The fourth electron miniband of an InAs/InP superlattice with eight layers in 38 nm

At zero in-plane momentum, an electron's envelope u(z) has H = −(d/dz) p (d/dz) + V, with p = (38.1/m) meV nm² for a relative mass m. These model layers repeat without end:

layer | material | d (nm) | V (meV) | m
1 | InP | 1 | 600 | 0.08
2 | InAs | 8 | 0 | 0.023
3 | InAs0.5P0.5 | 2 | 300 | 0.05
4 | InP | 2 | 600 | 0.08
5 | InAs | 10 | 0 | 0.023
6 | InP | 3 | 600 | 0.08
7 | InAs | 10 | 0 | 0.023
8 | InAs0.5P0.5 | 2 | 300 | 0.05

Enclose miniband 4 for all Bloch vectors, in meV.

All bounds are rounded outwards (lower ones down, upper ones up). Widths, gaps and percentages come from the printed bounds.

A free (Neumann) cut lets u jump, so it can only lower the levels. A hard (Dirichlet) one forces u = 0, and can only raise them. Neither leaves any dependence on the Bloch vector. Cutting all eight interfaces leaves boxes with levels V + p(jπ/d)², from j = 0 if free and j = 1 if hard. Here p ≈ 476.25, 1657, 762.0, 476.25, 1657, 476.25, 1657, 762.0 and pπ²/d² ≈ 4700, 255.5, 1880, 1175, 163.5, 522.3, 163.5, 1880. Rounded outwards, the free levels start 0, 0, 0, 163, 163 and the hard ones 164, 164, 256, 654, 654.

Cutting through the middles of layers 1, 4 and 6 leaves three wells.

between layers | lowest free levels ≥ | lowest hard levels ≤
1 and 4 | 63.3, 316.3 | 101.7, 430.8
4 and 6 | 59.0, 265.6 | 72.0, 315.3
6 and 1 | 59.3, 252.7, 539.0 | 65.3, 283.5, 671.5

Sorted, these put miniband 4 in [252.7, 283.5] and miniband 5 above 265.6, which doesn't separate them.

Each level is certified by a count. A layer's solution with end values u and w gives ⟨H − E⟩ = a(u² + w²) − 2buw, where q = √(|E − V|/p), a = pq cot qd and b = pq/sin qd (hyperbolic if E < V). Adding these forms gives an exact Schur complement, a cyclic matrix in which neighbouring interfaces couple by −b (the last by +b if u is antiperiodic). So the levels below E number Σ ⌊qd/π⌋, over layers with E > V, plus that matrix's negative pivots (Wittrick–Williams).

By Floquet theory the bottom of miniband 4 is the fourth antiperiodic level. At E = 263, with p and q unrounded in the later columns:

layer | E − V | q | qd | a | b
1 | −337 | 0.8412 | 0.841 | 583.62 | 424.40
2 | 263 | 0.3985 | 3.188 | 14323.96 | −14339.16
3 | −37 | 0.2204 | 0.441 | 405.35 | 368.94
4 | −337 | 0.8412 | 1.682 | 429.31 | 154.31
5 | 263 | 0.3985 | 3.985 | 588.13 | −884.06
6 | −337 | 0.8412 | 2.524 | 405.80 | 64.65
7 | 263 | 0.3985 | 3.985 | 588.13 | −884.06
8 | −37 | 0.2204 | 0.441 | 405.35 | 368.94

From the interface before layer 1, the diagonal is 988.97, 14907.58, 14729.31, 834.66, 1017.44, 993.93, 993.93, 993.48 and the corner entry 368.94. These rounded entries have pivots 989, 14725, 766, 657, 981, 197, 973, 0.35, of the same signs as the exact ones, so the count is 3 + 0 = 3 and the bottom is above 263.

The top of miniband 4 is the fourth periodic level. At E = 265.2:

layer | E − V | q | qd | a | b
1 | −334.8 | 0.8384 | 0.838 | 582.95 | 424.71
2 | 265.2 | 0.4001 | 3.201 | 11154.21 | −11173.89
3 | −34.8 | 0.2137 | 0.427 | 403.92 | 369.64
4 | −334.8 | 0.8384 | 1.677 | 428.23 | 154.71
5 | 265.2 | 0.4001 | 4.001 | 571.09 | −874.90
6 | −334.8 | 0.8384 | 2.515 | 404.56 | 64.98
7 | 265.2 | 0.4001 | 4.001 | 571.09 | −874.90
8 | −34.8 | 0.2137 | 0.427 | 403.92 | 369.64

From the interface before layer 1, the diagonal is 986.87, 11737.16, 11558.13, 832.15, 999.32, 975.65, 975.65, 975.01 and the corner entry −369.64. These rounded entries have pivots 987, 11554, 752, 651, 963, 180, 952, −0.75, of the same signs as the exact ones, so the count is 3 + 1 = 4 and the top is below 265.2.

Bisecting on the same count gives the levels for each choice of cut:

cut at | bottom ≥ | top ≤ | excess over the last row's width | time
every interface | 163 | 654 | 2.3×10⁴% | –
every barrier | 252.7 | 283.5 | 1374% | 0.6 s
middle of layer 1 only | 257.2 | 272.9 | 651% | 0.1 s on average
middle of layer 2 only | 88 | 286 | 9374% | –
middle of layer 3 only | 261.96 | 266.37 | 111% | –
middle of layer 4 only | 261.93 | 265.23 | 58% | –
middle of layer 5 only | 83 | 285 | 9565% | –
middle of layer 6 only | 259.8 | 272.0 | 484% | –
middle of layer 7 only | 84 | 277 | 9134% | –
middle of layer 8 only | 240.1 | 284.7 | 2034% | –
no cut | 263.03 | 265.12 | – | 0.2 s

The free cut in layer 1 loses about 5.8 at the bottom. Adding γu² just after it and subtracting γu² just before it changes nothing in the uncut crystal, but makes the bound 261.17 at γ = −130, 263.02 at γ = −250 and 200.67 at γ = −510 meV nm. These γ are chosen from the uncut crystal's edge state, as about half, once and twice its p(du/dz)/u ≈ −254 there.

With no cut, the bottom is also at most 263.04 and the top at least 265.11, so the width lies in [2.07, 2.09]. Miniband 3 ends in [83.11, 83.12], so the gap below lies in [179.91, 179.93]. Miniband 5 starts in [286.68, 286.69], so the gap above lies in [21.56, 21.58].